Saturation field of competing exchange on the square-hexagon-dodecagon lattice, J = (1, 1, −1)

Spins 1/2 sit on the infinite square-hexagon-dodecagon lattice (4.6.12). Its 2D cell has twelve sites (A1 to A12), and A10(−1,1) is A10 shifted by (−1,1) cells. Each cell's 18 bonds form three symmetry classes:
class 1, J₁ = 1: A1–A4, A2–A3, A5–A6, A7–A9, A8–A11, A10–A12 (making dimers)
class 2, J₂ = 1: A1–A2, A3–A4, A5–A11, A6–A8, A7–A10, A9–A12 (making dimers)
class 3, J₃ = −1: A1–A5, A2–A10(−1,1), A3–A8(0,1), A4–A9, A6–A7, A11–A12(−1,0) (making dimers)
H = Σ J Sᵢ·Sⱼ − h Σ Sᶻᵢ counts each bond once, with ħ = 1. Bound h*, the least h at which the fully polarized state is a ground state.

Bounds are rounded outwards (lower ones down, upper ones up), and a tiny safety margin can shift even round values. Gaps come from the printed bounds.

Let p₁, p₂, p₃ average the singlet projector Π = 1/4 − S·S by class, and n average ν = 1/2 − Sᶻ. A cell's energy exceeds the polarized state's by −6p₁ − 6p₂ + 6p₃ + 12hn. Since 0 ≤ Πᵢⱼ ≤ νᵢ + νⱼ, and the antiferromagnetic couplings sum to 2 at A1, h* ≤ 2.

Give a magnon, or one flipped spin, the amplitudes u = −2, 2, 2, −2, −5, 6, 6, −5, −5, −5, 6, 6 on A1, A2, A3, A4, A5, A6, A7, A8, A9, A10, A11, A12, changing sign with each step along the second axis. A bond's Π is then (Δu)²/2, and by class Σ(Δu)² is 4 × 11² = 484, 2 × 4² + 4 × 11² = 516 and 4 × 3² = 36. So h* ≥ (484 + 516 − 36)/(2 × 260) = 241/130 > 1.853.

This optimized state lies below the polarized one for h under its entry, by interval arithmetic.
state | h* ≥
one magnon, with Bloch phases (120°, −120°) per cell | 1.866
A search for compact bound states of two, three or four magnons found none that beats one magnon.

Spread the coefficients of −6p₁ − 6p₂ + 6p₃ + 12hn over a cluster to make an operator W, perhaps with added terms whose weights cancel over equivalent places. If W ≥ 0, then summing its symmetry copies shows that no state lies below the polarized one, so h* ≤ h. Here are two of 24 clusters tried with tuned weights, each the best trade-off of bound and simplicity in its size range:
I, a class-3 bond with its four neighbours: A1, A5, A4, A6, A2, A11
II, a class-1 bond with two of its four neighbours and four further sites: A1, A4, A5, A9, A6, A7, A11, A12
The table has the best h at which a search by Newton's method certified each, to 0.001, with the number of free weights in brackets.
cluster | sites | equal weights | tuned weights | added pair terms | added three-site terms | gap relative to 1.866 | seconds
I | 6 | 2.251 | 2.001 (2) | none free | none free | 7.2% | 1
II | 8 | 2.242 | 1.867 (5) | 1.867 (15) | 1.867 (41) | 0.054% | 0.8

At h = 1.87, number the sites of II from 1 to 8 and share out these weights evenly:
Π, class 1, total −6: −2 over 1–2; −4 over 3–5, 4–6
Π, class 2, total −6: −6 over 3–7, 4–8
Π, class 3, total 6: 4 over 1–3, 2–4; 2 over 5–6
ν, total 22.44: 3.47 over 1, 2; 9.48 over 3, 4; 3.48 over 5, 6; 6.01 over 7, 8
With 1 to 6 flipped spins, W's lowest levels are 0.0049, 0.10, 0.43, 1.9, 3.5, 7.7, and no other sector of flipped spins goes below the least of them. Interval Cholesky factorization proves W ≥ 0.0048 outside the polarized state, where it vanishes, so h* ≤ 1.87. The table's 1.867 comes from a separate certificate at that h, with the weights tuned to seven decimals.

The best upper bound is the table's entry for II with tuned weights, whose certificate isn't printed. So 1.866 ≤ h* ≤ 1.867. The two sides are only 0.001 apart.